Counting the levels of ArH¹⁸⁺ under −50/9 at R = 0.6

An electron in ℝ³ has H = −½Δ − 18/r_A − 1/r_B in atomic units, with A and B fixed 0.6 apart. How many states, not counting spin, lie below E = −50/9?

Intervals for energies are rounded outwards (lower ends down, upper ends up). The percentage comes from the printed numbers.

The united atom, of charge 19, has n < 57/10 there, or 1 + 4 + 9 + 16 + 25 = 55 states. The classical phase space holds 61.3. None of this is a proof.

With ξ = (r_A+r_B)/0.6, η = (r_B−r_A)/0.6 and axial angular momentum ±m, 2r_Ar_B(H + 50/9) splits into
X = −∂(ξ²−1)∂ + m²/(ξ²−1) + (ξ²−1) − 11.4ξ and Y = −∂(1−η²)∂ + m²/(1−η²) + (1−η²) − 10.2η.
Its positive prefactor keeps the number of negative directions, so each pair of eigenvalues with αᵢ + βⱼ < 0 is one level under −50/9, whose united-atom name has l = j+m and n = i+l+1. On Laguerre and Legendre series X and Y are diagonal plus squares. Dropping all squares gives αᵢ ≥ 2(2i+m+1) − m²/4 − 38.19 and βⱼ ≥ l(l+1) − 10.2. Keeping the squares among the first N and L coefficients raises these floors, and setting the other coefficients to zero gives ceilings. That brackets the number of levels at each m:
N | L | m=0 | m=1 | m=2 | m=3 | m=4 | m≥5 | states | time
0 | 0 | 0–58 | 0–42 | 0–29 | 0–19 | 0–11 | 0–6 | 0–272 | 1 ms
2 | 3 | 5–48 | 5–34 | 4–20 | 3–10 | 1–3 | 0 | 31–182 | 9 ms
3 | 5 | 11–39 | 9–24 | 6–15 | 3–6 | 1–2 | 0 | 49–133 | 10 ms
4 | 7 | 14–31 | 10–20 | 6–12 | 3–5 | 1 | 0 | 54–107 | 10 ms
5 | 9 | 15–28 | 10–17 | 6–10 | 3–4 | 1 | 0 | 55–92 | 20 ms
6 | 12 | 15–24 | 10–14 | 6–8 | 3 | 1 | 0 | 55–76 | 20 ms
8 | 16 | 15–19 | 10–11 | 6 | 3 | 1 | 0 | 55–61 | 20 ms
12 | 22 | 15 | 10 | 6 | 3 | 1 | 0 | 55 | 40 ms

Here are the eigenvalues, each certified to a unit in its last place, and the last β with which each α has a negative sum. All of them grow with m, so the first empty m ends the list.
m = 0: α = −27.9, −18.9, −12.4, −6.9, 0.5, 9.8, …; β = −5.9, 2.4, 8.5, 13.7, 21.2, 30.9, …. −27.9 pairs up to 21.2 (1sσ to 5gσ); −18.9 pairs up to 13.7 (2sσ to 5fσ); −12.4 pairs up to 8.5 (3sσ to 5dσ); −6.9 pairs up to 2.4 (4sσ, 5pσ); 0.5 pairs up to −5.9 (5sσ).
m = 1: α = −27.9, −18.7, −11.3, −4.1, 4.5, …; β = −1.0, 6.6, 13.3, 21.1, 30.9, …. −27.9 pairs up to 21.1 (2pπ to 5gπ); −18.7 pairs up to 13.3 (3pπ to 5fπ); −11.3 pairs up to 6.6 (4pπ, 5dπ); −4.1 pairs up to −1.0 (5pπ).
m = 2: α = −27.7, −18.2, −9.9, −1.5, …; β = 4.6, 12.5, 20.8, 30.8, …. −27.7 pairs up to 20.8 (3dδ to 5gδ); −18.2 pairs up to 12.5 (4dδ, 5fδ); −9.9 pairs up to 4.6 (5dδ).
m = 3: α = −27.4, −17.5, −8.4, …; β = 11.5, 20.5, 30.7, …. −27.4 pairs up to 20.5 (4fφ, 5gφ); −17.5 pairs up to 11.5 (5fφ).
m = 4: α = −27.1, −16.7, …; β = 20.0, 30.5, …. −27.1 pairs up to 20.0 (5gγ).
m = 5: α = −26.7, …; β = 30.3, …. No sum is negative.
That makes exactly 15 + 2×(10 + 6 + 3 + 1) = 55 states.

The last level in is 5sσ, in [−6.95, −6.94], and the first out is 6fσ, in [−5.12, −5.11]. Phase space was 11% too high.

At R = 1.2, X's last terms become 4(ξ²−1) − 22.8ξ, and Y's 4(1−η²) − 20.4η.
m = 0: α = −31.3, −23.6, −16.5, −6.6, 5.7, 20.1, …; β = −13.5, −0.4, 10.4, 18.3, 24.8, 33.8, …. −31.3 pairs up to 24.8 (1sσ to 5gσ); −23.6 pairs up to 18.3 (2sσ to 5fσ); −16.5 pairs up to 10.4 (3sσ to 5dσ); −6.6 pairs up to −0.4 (4sσ, 5pσ); 5.7 pairs up to −13.5 (5sσ).
m = 1: α = −31.0, −22.0, −12.6, −1.2, 12.2, …; β = −6.2, 5.9, 15.8, 24.2, 33.6, …. −31.0 pairs up to 24.2 (2pπ to 5gπ); −22.0 pairs up to 15.8 (3pπ to 5fπ); −12.6 pairs up to 5.9 (4pπ, 5dπ); −1.2 pairs up to −6.2 (5pπ).
m = 2: α = −30.3, −19.9, −8.9, 3.9, …; β = 1.6, 13.0, 23.1, 33.3, …. −30.3 pairs up to 23.1 (3dδ to 5gδ); −19.9 pairs up to 13.0 (4dδ, 5fδ); −8.9 pairs up to 1.6 (5dδ).
m = 3: α = −29.2, −17.6, −5.2, …; β = 10.2, 21.6, 32.7, …. −29.2 pairs up to 21.6 (4fφ, 5gφ); −17.6 pairs up to 10.2 (5fφ).
m = 4: α = −27.8, −15.2, …; β = 19.9, 31.9, …. −27.8 pairs up to 19.9 (5gγ).
m = 5: α = −26.3, …; β = 31.0, …. No sum is negative.
That makes exactly 15 + 2×(10 + 6 + 3 + 1) = 55 states.

At R = 2.4, X's last terms become 16(ξ²−1) − 45.6ξ, and Y's 16(1−η²) − 40.8η.
m = 0: α = −44.85, −35.20, −20.83, −2.95, 17.81, 41.09, …; β = −29.46, −7.80, 11.11, 26.70, 37.79, 44.99, …. −44.85 pairs up to 37.79 (1sσ to 5gσ); −35.20 pairs up to 26.70 (2sσ to 5fσ); −20.83 pairs up to 11.11 (3sσ to 5dσ); −2.95 pairs up to −7.80 (4sσ, 5pσ); 17.81 pairs up to −29.46 (5sσ).
m = 1: α = −42.0, −29.2, −12.8, 6.6, 28.7, …; β = −17.8, 2.5, 20.0, 33.9, 44.3, …. −42.0 pairs up to 33.9 (2pπ to 5gπ); −29.2 pairs up to 20.0 (3pπ to 5fπ); −12.8 pairs up to 2.5 (4pπ, 5dπ); 6.6 pairs up to −17.8 (5pπ).
m = 2: α = −38.5, −23.2, −5.0, 16.0, …; β = −5.9, 13.3, 29.4, 42.5, …. −38.5 pairs up to 29.4 (3dδ to 5gδ); −23.2 pairs up to 13.3 (4dδ, 5fδ); −5.0 pairs up to −5.9 (5dδ).
m = 3: α = −34.4, −17.1, 2.8, …; β = 6.5, 24.6, 40.0, …. −34.4 pairs up to 24.6 (4fφ, 5gφ); −17.1 pairs up to 6.5 (5fφ).
m = 4: α = −30.0, −10.9, …; β = 19.6, 36.9, …. −30.0 pairs up to 19.6 (5gγ).
m = 5: α = −25.4, …; β = 33.4, …. No sum is negative.
That makes exactly 15 + 2×(10 + 6 + 3 + 1) = 55 states.